Weighted clusters for the spin-1/2 XXZ model on the staggered dimer square lattice, J = (1, 0.6, 0.8), Δ = −0.25

Spins 1/2 sit on the infinite staggered dimer square lattice. Its 2D cell has two sites (A1, A2), and A2(−1,1) is A2 shifted by (−1,1) cells. Each cell's four bonds form three symmetry classes:
class 1, J₁ = 1: A1–A2 (making dimers)
class 2, J₂ = 0.6: A1–A2(−1,1) (making dimers)
class 3, J₃ = 0.8: A1–A2(−1,0), A1–A2(0,1) (making chains)
H = Σ J (SˣᵢSˣⱼ + SʸᵢSʸⱼ + Δ SᶻᵢSᶻⱼ) counts each bond once, with Δ = −0.25 and ħ = 1. Bound the ground-state energy per site, e.

Bounds are rounded outwards (lower ones down, upper ones up). Unless stated otherwise, gaps and percentages come from the printed numbers.

Let t₁, t₂, t₃ be the means of ⟨SˣSˣ + SʸSʸ⟩ over each class and z₁, z₂, z₃ those of ⟨SᶻSᶻ⟩ over each class. Then e = 0.5 t₁ + 0.3 t₂ + 0.8 t₃ − 0.125 z₁ − 0.075 z₂ − 0.2 z₃. One bond splits by its total Sᶻ, with levels −0.4375, 0.5625, −0.0625 in class 1; −0.2625, 0.3375, −0.0375 in class 2; −0.35, 0.45, −0.05 in class 3. Term by term, e ≥ −(1/2) × 0.4375 − (1/2) × 0.2625 − 0.35 = −0.7000.

Any state bounds e from above. These repeat a unit along the given cell vectors, perhaps with commuting or disjoint gates on top, so that interval arithmetic can evaluate them on the infinite lattice.
optimized unit | repeated by | e ≤
two unentangled spins | (1,0) (0,1) | −0.4 + 10⁻⁶
two spins with 4 commuting gates exp(−iθSᶻSᶻ), one a bond, in local axes | (1,0) (0,1) | −0.4191
one 16-site cluster | (3,−2) (1,2) | −0.4166
one 16-site cluster joined by three 4-site gates | (3,−2) (1,2) | −0.4215

For Anderson's cluster bound, spread one cell's total couplings, 1 for t₁, 0.6 for t₂, 1.6 for t₃, −0.25 for z₁, −0.15 for z₂ and −0.4 for z₃, over the matching terms in a cluster, to make an operator W. Averaged over its symmetry copies, ⟨W⟩ = 2e in the ground state, so e ≥ λ/2 for its lowest eigenvalue λ. The weights can be tuned, and other terms added with weights that cancel over equivalent places, since neither changes that average. These are six of 50 clusters tried with tuned weights, each the best trade-off of bound and simplicity in its size range, except V, picked as a weaker contrast:
I, A1 with its four neighbours: A1, A2(−1,1), A2, A2(−1,0), A2(0,1)
II, a class-3 bond with its six neighbours: A1, A2(−1,0), A1(0,−1), A2(−1,1), A2, A1(−1,0), A2(0,1), A1(−1,−1)
III, a class-3 bond with its six neighbours and two further sites: A1, A2(−1,0), A1(0,−1), A2(−1,1), A2, A1(−1,0), A2(0,1), A1(−1,−1), A1(1,0), A2(−2,0)
IV, a square with its eight neighbours: A1, A2, A1(1,0), A2(0,1), A1(0,1), A2(1,0), A1(1,−1), A2(−1,1), A1(0,−1), A2(−1,0), A1(1,1), A2(1,1)
V, a class-1 bond with its six neighbours and four further sites: A1, A2, A1(1,−1), A2(−1,1), A1(1,0), A1(0,−1), A2(−1,0), A2(0,1), A1(1,1), A1(−1,−1), A2(1,1), A2(−1,−1)
VI, a square with its eight neighbours and two further sites: A1, A2, A1(1,0), A2(0,1), A1(0,1), A2(1,0), A1(1,−1), A2(−1,1), A1(0,−1), A2(−1,0), A1(1,1), A2(1,1), A1(−1,0), A2(0,−1)

The table has certified lower bounds on e, with the number of free weights in brackets. The gap is from a row's best bound to the best trial state's energy, relative to that energy's magnitude, 0.4215.
cluster | sites | bonds by class | equal weights | tuned weights | added pair terms | added four-site terms | gap | seconds
I | 5 | 1+1+2 | −0.4672 | none free | −0.4672 (2) | none free | 11% | <0.1
II | 8 | 2+2+5 | −0.4606 | −0.4515 (4) | −0.4501 (10) | −0.4501 (35) | 6.8% | 0.6
III | 10 | 2+4+7 | −0.4569 | −0.4457 (8) | −0.4436 (22) | not run | 5.2% | 0.7
IV | 12 | 4+4+8 | −0.4541 | −0.4399 (14) | −0.4381 (40) | not run | 3.9% | 5
V | 12 | 3+4+8 | −0.4601 | −0.4459 (6) | −0.4407 (14) | not run | 4.6% | 1
VI | 14 | 6+4+10 | −0.4476 | −0.4377 (18) | −0.4357 (62) | not run | 3.4% | 24
On VI, tuned weights close 38% of the gap from −0.4476 and added pair terms 7.7%.

Number the sites of III from 1 to 10. Each row's terms share its weight evenly.
for | terms | equal weight | mean in a ground state of that W | tuned weight
t₁ | 1–5, 2–6 | 1 | −0.329 | 1
t₂ | 1–4, 2–3 | 0.3 | −0.265 | 0.7
t₂ | 7–9, 8–10 | 0.3 | −0.349 | −0.1
t₃ | 1–2 | 8/35 | −0.240 | 1.2
t₃ | 1–7, 2–8 | 16/35 | −0.285 | 0.2
t₃ | 3–5, 4–6 | 16/35 | −0.294 | −0.2
t₃ | 5–9, 6–10 | 16/35 | −0.289 | 0.4
z₁ | 1–5, 2–6 | −0.25 | −0.085 | −0.25
z₂ | 1–4, 2–3 | −0.075 | −0.034 | −0.25
z₂ | 7–9, 8–10 | −0.075 | −0.101 | 0.1
z₃ | 1–2 | −2/35 | −0.024 | −0.8
z₃ | 1–7, 2–8 | −4/35 | −0.050 | 0.3
z₃ | 3–5, 4–6 | −4/35 | −0.057 | 0.4
z₃ | 5–9, 6–10 | −4/35 | −0.054 | −0.3
Equal weights let t₃ be −0.294 on 3–5 but −0.240 on the equivalent 1–2. Tuning gives these two terms the weights −0.10 and 1.2, and both means become −0.283 in a mixture of the tuned W's lowest states. For total Sᶻ = 0, 1, 2, 3, 4, W's lowest levels are −0.8914, −0.8811, −0.8453, −0.7637, −0.5783, and no other sector goes below the least of them. With these rounded weights, interval Cholesky factorization proves W ≥ −0.8915, so e ≥ −0.4458. The table's −0.4457 comes from a separate certificate, with the weights tuned to seven decimals.

That optimum still tells apart operators that the lattice makes equivalent. Added terms equalize the sets (a), (b) and (c) in turn, each the best of up to four tried, using nine of the 14 further free weights.
set | added terms | mean just before its turn | weight
(a) | SˣSˣ + SʸSʸ on 1–3, 2–4 | 0.258 | 0.233
(a) | SˣSˣ + SʸSʸ on 1–6, 2–5 | 0.260 | −0.078
(a) | SˣSˣ + SʸSʸ on 1–9, 2–10 | 0.250 | −0.122
(a) | SˣSˣ + SʸSʸ on 3–8, 4–7 | 0.280 | −0.078
(a) | SˣSˣ + SʸSʸ on 5–7, 6–8 | 0.264 | 0.045
(b) | SˣSˣ + SʸSʸ on 1–10, 2–9 | −0.245 | 0.168
(b) | SˣSˣ + SʸSʸ on 3–7, 4–8 | −0.278 | −0.168
(c) | Sᶻ₂Sᶻ₄, Sᶻ₁Sᶻ₃ | −0.014 | 0.298
(c) | Sᶻ₂Sᶻ₅, Sᶻ₁Sᶻ₆ | −0.016 | −0.034
(c) | Sᶻ₁Sᶻ₉, Sᶻ₂Sᶻ₁₀ | −0.015 | 0.098
(c) | Sᶻ₄Sᶻ₇, Sᶻ₃Sᶻ₈ | −0.016 | −0.246
(c) | Sᶻ₅Sᶻ₇, Sᶻ₆Sᶻ₈ | −0.016 | −0.116
The 14 earlier weights are now 1, 0.573, 0.027, 0.886, 0.861, 0.054, −0.201, −0.25, −0.089, −0.061, −0.376, −0.416, 0.047, 0.345. With this rounding, W ≥ −0.8873, so e ≥ −0.4437, a gain of 0.0021. With unrounded weights, the three steps bring 51%, 37% and 12% of the gain. The table's −0.4436 comes from a separate certificate, with all 22 free weights tuned to seven decimals.

The best lower bound is the table's entry for VI with added pair terms, whose certificate isn't printed. So −0.4357 ≤ e ≤ −0.4215, which is 0.0215 to 0.0357 below the unentangled state's −0.4. Quantum Monte Carlo on 968 sites at temperature 1/40 gives an uncertified −0.4252 ± 0.0001, 74% of the way from the lower bound to the upper.
uncertified mean | optimum of cluster VI | best trial state | difference × coefficient in e
t₁ | −0.2944 | −0.2866 | 0.0039
t₂ | −0.2674 | −0.2562 | 0.0034
t₃ | −0.2805 | −0.2681 | 0.0099
z₁ | −0.0505 | −0.0441 | −0.0008
z₂ | −0.0279 | −0.0198 | −0.0006
z₃ | −0.0390 | −0.0304 | −0.0017
The last column adds up to 0.0141, which differs from cluster VI's gap of 0.0142 owing to rounding.

Retuning cluster IV, without added terms, at other values of Δ gives these bounds, beside some of its uncertified means:
Δ | e ≥ | z₁ | z₂ | z₃
−0.85 | −0.4061 | −0.03 | −0.03 | −0.03
−0.65 | −0.4156 | −0.04 | −0.03 | −0.03
−0.45 | −0.4268 | −0.05 | −0.03 | −0.04
−0.05 | −0.4548 | −0.06 | −0.04 | −0.05
0.15 | −0.4719 | −0.07 | −0.04 | −0.05
0.55 | −0.5143 | −0.09 | −0.06 | −0.07
Used as a trial state at another Δ, the original ground state has energy e + (0.5 z₁ + 0.3 z₂ + 0.8 z₃)(Δ + 0.25), which can't be below that row's bound. Since e ≤ −0.4215, Δ = 0.55 gives 0.5 z₁ + 0.3 z₂ + 0.8 z₃ ≥ (−0.5143 + 0.4215)/0.8 ≥ −0.116 and Δ = −0.85 gives 0.5 z₁ + 0.3 z₂ + 0.8 z₃ ≤ (−0.4061 + 0.4215)/(−0.6) ≤ −0.025.